Infinite repulsion and resonating singlets on a graph of seven sites and 13 bonds

N electrons, at most one to a site, have the one-particle Hamiltonian T for each spin. Enclose the lowest eigenvalue E₀ for
  (a) T = (−c₁†c₂ − c₁†c₃ − c₁†c₄ − c₂†c₃ − 2c₂†c₄ − c₂†c₆ − c₂†c₇ − c₃†c₄ − c₄†c₆ − c₄†c₇ − c₅†c₆ − c₅†c₇ − 2c₆†c₇ + h.c.) − 2c₂†c₂ − 2c₄†c₄ + c₅†c₅ − 2c₆†c₆ − 2c₇†c₇; N = 6
  (b) T = (−c₁†c₂ − c₁†c₃ − c₁†c₄ − c₂†c₃ − 5c₂†c₄ − 2c₂†c₆ − 2c₂†c₇ − c₃†c₄ − 2c₄†c₆ − 2c₄†c₇ − c₅†c₆ − c₅†c₇ − 2c₆†c₇ + h.c.) − 8c₂†c₂ − 8c₄†c₄ − 2c₆†c₆ − 2c₇†c₇; N = 6
  (c) T = (−c₁†c₂ − c₁†c₃ − c₁†c₄ − c₂†c₃ − 2c₂†c₄ − c₂†c₆ − c₂†c₇ − c₃†c₄ − c₄†c₆ − c₄†c₇ − 2c₅†c₆ − 2c₅†c₇ − 2c₆†c₇ + h.c.) + c₁†c₁ − c₂†c₂ − 2c₄†c₄ − 5c₅†c₅ − 3c₆†c₆ − 2c₇†c₇; N = 6

Bounds are rounded outwards (lower ones down, upper ones up). Percentages come from the rounded numbers as printed.

(a) Let P remove double occupancy, so that the Hamiltonian is H = PTP, summed over spins. For b = Σ vᵢcᵢ, the positive operator bPb†, summed over spins, acts as 2Σ vᵢ²(1 − nᵢ) minus the cross terms of b†b (Brandt and Giesekus). With b = c₁ + c₂ + c₃ + c₄, c₅ + c₆ + c₇, c₂ + c₄ + c₆ + c₇, the vᵢ² add to (1, 2, 1, 2, 1, 2, 2), and
  H = Σ bPb† − 22 + 2n₁ + 2n₂ + 2n₃ + 2n₄ + 3n₅ + 2n₆ + 2n₇.
Filling the six sites with the smallest coefficients gives E₀ ≥ −22 + 12 = −10.

Apply every b† of both spins to the vacuum, and then P. Each Pb† annihilates the result, since Pb†P = Pb† and b†² = 0. Up to a common factor, each b†↑b†↓ places one singlet (i,j) = (c†ᵢ↑c†ⱼ↓ + c†ⱼ↑c†ᵢ↓)/√2 with amplitude vᵢvⱼ. Two coverings of the same sites form loops together, and overlap by (−½)^(N/2 − loops). Each row collects the coverings with the same empty sites:
empty sites | state | squared norm
1 | (2,3)(4,7)(5,6) + (2,3)(4,6)(5,7) + (2,7)(3,4)(5,6) + (2,6)(3,4)(5,7) | 1 + 1 + 1 + 1 − 1 − 1 + 1/2 + 1/2 − 1 − 1 = 1
2 | (1,3)(4,7)(5,6) + (1,3)(4,6)(5,7) | 1 + 1 − 1 = 1
3 | (1,2)(4,7)(5,6) + (1,2)(4,6)(5,7) + (1,4)(2,7)(5,6) + (1,4)(2,6)(5,7) | 1 + 1 + 1 + 1 − 1 − 1 + 1/2 + 1/2 − 1 − 1 = 1
4 | (1,3)(2,7)(5,6) + (1,3)(2,6)(5,7) | 1 + 1 − 1 = 1
5 | (1,3)(2,4)(6,7) | 1
6 | (1,3)(2,4)(5,7) | 1
7 | (1,3)(2,4)(5,6) | 1
The squares vanish on this state. Its energy is the rest of H with every nᵢ = 1, less the empty sites' coefficients averaged by these norms: ⟨H⟩ = −7 − (6·2 + 3)/7 = −64/7 ≤ −9.1428.

Hence −10 ≤ E₀ ≤ −9.1428, a gap of 75% of the trial energy's depth below the best single configuration (at −8). Numerically (uncertified) E₀ ≈ −9.2631, so the lower bound has 86% of the slack.

(b) With b = c₁ + c₂ + c₃ + c₄, c₅ + c₆ + c₇, 2c₂ + 2c₄ + c₆ + c₇, the vᵢ² add to (1, 5, 1, 5, 1, 2, 2), and
  H = Σ bPb† − 34 + 2n₁ + 2n₂ + 2n₃ + 2n₄ + 2n₅ + 2n₆ + 2n₇.
Filling the six sites with the smallest coefficients gives E₀ ≥ −34 + 12 = −22.

The projected product has the parts
empty sites | state | squared norm
1 | 2(2,3)(4,7)(5,6) + 2(2,3)(4,6)(5,7) + 2(2,7)(3,4)(5,6) + 2(2,6)(3,4)(5,7) | 4 + 4 + 4 + 4 − 4 − 4 + 2 + 2 − 4 − 4 = 4
2 | 2(1,3)(4,7)(5,6) + 2(1,3)(4,6)(5,7) | 4 + 4 − 4 = 4
3 | 2(1,2)(4,7)(5,6) + 2(1,2)(4,6)(5,7) + 2(1,4)(2,7)(5,6) + 2(1,4)(2,6)(5,7) | 4 + 4 + 4 + 4 − 4 − 4 + 2 + 2 − 4 − 4 = 4
4 | 2(1,3)(2,7)(5,6) + 2(1,3)(2,6)(5,7) | 4 + 4 − 4 = 4
5 | 4(1,3)(2,4)(6,7) | 16
6 | 4(1,3)(2,4)(5,7) | 16
7 | 4(1,3)(2,4)(5,6) | 16
This state is not zero, the squares vanish on it, and it leaves only the costliest sites empty. The bounds meet, so E₀ = −22.

(c) With b = c₁ + c₂ + c₃ + c₄, 2c₅ + c₆ + c₇, c₂ + c₄ + c₆ + c₇, the vᵢ² add to (1, 2, 1, 2, 4, 2, 2), and
  H = Σ bPb† − 28 + 3n₁ + 3n₂ + 2n₃ + 2n₄ + 3n₅ + n₆ + 2n₇.
Filling the six sites with the smallest coefficients gives E₀ ≥ −28 + 13 = −15.

The projected product has the parts
empty sites | state | squared norm
1 | 2(2,3)(4,7)(5,6) + 2(2,3)(4,6)(5,7) + 2(2,7)(3,4)(5,6) + 2(2,6)(3,4)(5,7) | 4 + 4 + 4 + 4 − 4 − 4 + 2 + 2 − 4 − 4 = 4
2 | 2(1,3)(4,7)(5,6) + 2(1,3)(4,6)(5,7) | 4 + 4 − 4 = 4
3 | 2(1,2)(4,7)(5,6) + 2(1,2)(4,6)(5,7) + 2(1,4)(2,7)(5,6) + 2(1,4)(2,6)(5,7) | 4 + 4 + 4 + 4 − 4 − 4 + 2 + 2 − 4 − 4 = 4
4 | 2(1,3)(2,7)(5,6) + 2(1,3)(2,6)(5,7) | 4 + 4 − 4 = 4
5 | (1,3)(2,4)(6,7) | 1
6 | 2(1,3)(2,4)(5,7) | 4
7 | 2(1,3)(2,4)(5,6) | 4
So ⟨H⟩ = −12 − (9·3 + 12·2 + 4)/25 = −71/5 = −14.2.

Hence −15 ≤ E₀ ≤ −14.2, a gap of 67% of the trial energy's depth below the best single configuration (at −13). Numerically E₀ ≈ −14.4907, so the lower bound has 64% of the slack.